Frustrating spins 5/2 and 7/2 on a square pyramid

Sites 1, 3, 5 have spin s = 5/2; sites 2, 4 have spin s = 7/2. H = Σ J Sᵢ·Sⱼ over 8 bonds:
J = 2 on 1–2, 1–4, 2–3, 3–4
J = 1 on 1–5, 3–5
J = x on 2–5, 4–5
As x rises from 0, bound the first point x* at which the ground state's total spin changes.

Bounds are rounded outwards (lower ones down, upper ones up), and the intercepts and slopes of the states' lines are rounded up. Percentages come from the printed bounds.

Write H = A + xB. For x ≤ 0, Lieb–Mattis applies to the sublattices {1,3} and {2,4,5}, of spins 2×5/2 = 5 and 2×7/2 + 5/2 = 19/2, so S = 9/2. Let E be the lowest energy with S = 9/2, and F that of the other 14 sectors. Certified diagonalization (<0.1 s) gives, at x = 0:
S | multiplets | energy ≥ | slope ⟨B⟩ ≤
1/2 | 53 | −70.609 | −14.944
3/2 | 100 | −75.147 | −8.602
5/2 | 136 | −80.270 | −1.077
7/2 | 156 | −85.769 | 7.555
9/2 | 161 | −91.535 | 17.255
11/2 | 152 | −82.350 | 17.012
13/2 | 133 | −71.414 | 16.796
15/2 | 108 | −58.695 | 16.629
The 7 sectors left out have energy ≥ −44.162.

Split B into solvable pieces, with S(…) summing spins:
  S₅·S(2,4) ≥ −(5/2)×(7 + 1) = −20
So B ≥ −20. By Weyl, F ≥ −85.769 − 20x while E's state at x = 0 gives E ≤ −91.534 + 17.255x, so x* ≥ 5.765/37.255 ≥ 0.154.

E and F are concave, so they lie above their chords and below their states' lines ⟨A⟩ + x⟨B⟩. The spin holds while one of E's lines is under F's chords, and has changed once one of F's lines is under E's chords. A coarse scan first finds the spin changed at x = 1, so start there.
x = 1: E ≥ −75.001 with line −88.333 + 13.334x, and F ≥ −87.001 (S = 1/2) with line −68.333 − 18.666x.
  −91.534 + 17.255x minus F's chord is −5.765 at 0 and 12.722 at 1, so x* ≥ 1×5.765/18.487 ≥ 0.31.
  S = 7/2's line from x = 0, −85.768 + 7.555x, minus E's chord is 5.767 at 0 and −3.212 at 1, so x* ≤ 1×5.767/8.979 ≤ 0.65.
x = 0.5: E ≥ −82.977 with line −91.424 + 16.897x, and F ≥ −82.121 (S = 7/2) with line −85.563 + 6.886x.
  [0, 0.5] is safe: at worst, at 0.5, −82.975 < −82.121.
  −91.424 + 16.897x minus F's chord is −0.8545 at 0.5 and 12.474 at 1, so x* ≥ 0.5 + 0.5×0.8545/13.3285 ≥ 0.532.
  −85.563 + 6.886x minus E's chord is 0.857 at 0.5 and −3.676 at 1, so x* ≤ 0.5 + 0.5×0.857/4.533 ≤ 0.595.
x = 0.63: E ≥ −80.795 with line −91.289 + 16.66x, and F ≥ −81.28 (S = 5/2) with line −79.64 − 2.601x.
  −91.289 + 16.66x minus F's chord is −0.838 at 0.5 and 0.4868 at 0.63, so x* ≥ 0.5 + 0.13×0.838/1.3248 ≥ 0.5822.
  −85.563 + 6.886x minus E's chord is 0.857 at 0.5 and −0.42982 at 0.63, so x* ≤ 0.5 + 0.13×0.857/1.28682 ≤ 0.5866.
x = 0.585: E ≥ −81.546 with line −91.348 + 16.7558x, and F ≥ −81.5458 (S = 7/2) with line −85.4199 + 6.6226x.
  [0.5, 0.585] is safe: at worst, at 0.585, −81.54585 < −81.54580.
  −91.348 + 16.7558x minus F's chord is −0.000057 at 0.585 and 0.488154 at 0.63, so x* ≥ 0.585 + 0.045×0.000057/0.488211 ≥ 0.5850.
  −85.4199 + 6.6226x minus E's chord is 0.000321 at 0.585 and −0.452662 at 0.63, so x* ≤ 0.585 + 0.045×0.000321/0.452983 ≤ 0.5851.

So 0.5850 ≤ x* ≤ 0.5851. The width is 0.017% of the lower end, and Weyl's bound reached 26% of that end. To first order in x, S = 7/2 would cross at (−85.769 + 91.535)/(17.255 − 7.555) ≈ 0.594. Classical spins start to cant near 0.606. Further diagonalization finds a ground state with S = 7/2 at x = 0.587; S = 1/2 at x = 1, 1.5, 2, 3, 5 and 10.